Freezing one spin at a time: a lower bound for a 12-site piece of the triangular lattice in the Hubbard model

The sites, with one orbital each, lie on a triangular grid:

   1
 2   3   4   5   6
       7       8   9
        10  11  12

The 18 nearest-neighbour bonds are 1–2–3–4–5–6, 8–9, 10–11–12, 1–3, 3–7, 4–7, 5–8, 6–8, 6–9, 7–10, 8–11, 8–12 and 9–12. The Hamiltonian is H = −t Σ hᵢⱼ + U Σ nᵢ↑nᵢ↓, where hᵢⱼ = Σσ (c†ᵢσ cⱼσ + h.c.) hops along a bond. Here t = −1 and U = 8, so energies are in units of |t|.

We bound E₀, the lowest energy of this finite lattice model with 12 electrons, from below using only 12×12 matrices.

Bounds are rounded outwards (lower ones down, upper ones up), unless marked “about”. Gaps and percentages come from the printed numbers.

The one-electron levels are −2.154, −1.789, −1.554, −1.310, −1.118, −1, 0.037, 0.186, 1.307, 1.439, 2.636 and 3.320, so 12 free electrons close a shell below a gap of 1.037. Minimizing the one-body part and the interaction separately gives about −17.85. From above, the best determinant found, with Sᶻ = 1, gives −3.448 and a Lanczos vector of spin 0 over 853,776 determinants gives E₀ ≤ −4.519, a correlation energy of 1.071.

Every multiplet has a state with six electrons of each spin. Write H = H↑ + H↓, where H↑ has the up spins' one-body terms and half of the interaction. The down electrons don't move in H↑ (a Falicov–Kimball model), so its minimum is found by freezing them on six sites, raising those by 4, and filling the lowest six levels. H↓ has the same minimum. There are 924 patterns, in 672 symmetry classes, and all were bounded in interval arithmetic in 0.03 s. These are the lowest eight and the highest two. A bond is cut if just one of its ends holds a frozen electron.

frozen on | equivalent patterns | bonds cut | moving electrons there | energy ≥
{1, 2, 5, 7, 9, 11} | 1 | 14 | 0.58 | −3.1710
{1, 4, 5, 9, 10, 11} | 2 | 12 | 0.64 | −3.0916
{1, 3, 5, 9, 10, 11} | 2 | 13 | 0.61 | −3.0834
{1, 2, 4, 6, 10, 12} | 1 | 13 | 0.59 | −3.0664
{1, 3, 5, 7, 9, 11} | 2 | 14 | 0.56 | −3.0630
{1, 4, 5, 7, 9, 11} | 2 | 13 | 0.60 | −3.0573
{1, 5, 7, 9, 10, 11} | 2 | 12 | 0.63 | −3.0442
{1, 4, 5, 9, 10, 12} | 2 | 12 | 0.64 | −2.9943
{6, 8, 9, 10, 11, 12} | 1 | 3 | 0.91 | −1.0283
{5, 6, 8, 9, 11, 12} | 1 | 2 | 0.88 | −0.9134

With {1, 2, 5, 7, 9, 11} frozen, the filled levels are −1.452, −1.276, −0.671, −0.258, 0.116 and 0.369, and the next is 3.000. No pattern cuts more than its 14 bonds. Before rounding, the filled levels add up to the table's first energy, so E₀ ≥ 2×(−3.1710) = −6.3420. That closes 86% of the distance from −17.85 to the upper bound and leaves 170% of the correlation energy.

Nothing yet makes the frozen and the moving electrons share one density, as the two spins do at Sᶻ = 0 in any multiplet. Adding Σ wᵢ(nᵢ↑ − nᵢ↓) to H↑ and subtracting it from H↓ leaves H unchanged, and keeps the halves mirror images. A moving electron now pays wᵢ and a frozen one −wᵢ. The table gives mean densities per spin and site for the pattern above, each rounded on its own, and tuned values of w, with w₁ = 0.

equivalent sites | frozen | moving | trial state | w
1, 2 | 1 | 0.03 | 0.51 | 0
3 | 0 | 0.89 | 0.50 | 0.06
4 | 0 | 0.91 | 0.50 | 0.06
5 | 1 | 0.12 | 0.50 | 0.04
6 | 0 | 0.91 | 0.50 | 0.09
7 | 1 | 0.14 | 0.49 | −0.1
8 | 0 | 0.87 | 0.49 | 0.1
9 | 1 | 0.14 | 0.51 | 0.09
10 | 0 | 0.93 | 0.50 | −0.11
11 | 1 | 0.12 | 0.50 | 0
12 | 0 | 0.91 | 0.50 | 0.05

lowest patterns now | bonds cut | filled levels' sum ≥ | Σw over the pattern | energy ≥
{1, 2, 4, 5, 9, 11} | 12 | −2.7930 | 0.19 | −2.9830
{1, 4, 6, 8, 10, 12} | 14 | −2.7924 | 0.19 | −2.9824
{1, 4, 5, 9, 10, 11} | 12 | −2.8984 | 0.08 | −2.9784
{1, 4, 5, 9, 10, 12} | 12 | −2.8482 | 0.13 | −2.9782
{1, 4, 6, 7, 9, 11} | 13 | −2.8375 | 0.14 | −2.9775
{1, 2, 5, 7, 9, 11} | 14 | −2.9474 | 0.03 | −2.9774

So E₀ ≥ 2×(−2.9830) = −5.9660, and the gap shrinks by 21%, to 135% of the correlation energy. For other U and electron numbers N the same steps give:

U | N | a lowest pattern at w = 0 | bonds cut | E₀ ≥ | with tuned w | E₀ ≤ (determinant)
−4 | 12 | {1, 3, 6, 7, 8, 12} | 12 | −33.936 | −33.492 | −31.133
0.5 | 12 | {4, 5, 9, 10, 11, 12} | 9 | −16.585 | −16.365 | −16.304
2 | 12 | {1, 4, 5, 9, 10, 11} | 12 | −13.176 | −12.570 | −11.695
4 | 12 | {1, 4, 5, 9, 10, 11} | 12 | −9.936 | −9.249 | −6.542
16 | 12 | {1, 2, 5, 7, 9, 11} | 14 | −3.520 | −3.359 | −1.744
8 | 6 | {1, 2, 7} | 5 | −10.360 | −9.723 | −8.924
8 | 8 | {1, 2, 6, 9} | 6 | −11.784 | −11.241 | −8.701
8 | 10 | {1, 2, 5, 6, 10} | 8 | −11.083 | −9.984 | −6.756
8 | 14 | {1, 3, 5, 7, 8, 9, 11} | 13 | 5.224 | 5.545 | 8.652
8 | 16 | {1, 3, 4, 5, 7, 8, 10, 11} | 7 | 18.855 | 19.444 | 22.984
8 | 18 | {3, 4, 5, 6, 7, 8, 10, 11, 12} | 5 | 34.594 | 35.152 | 37.893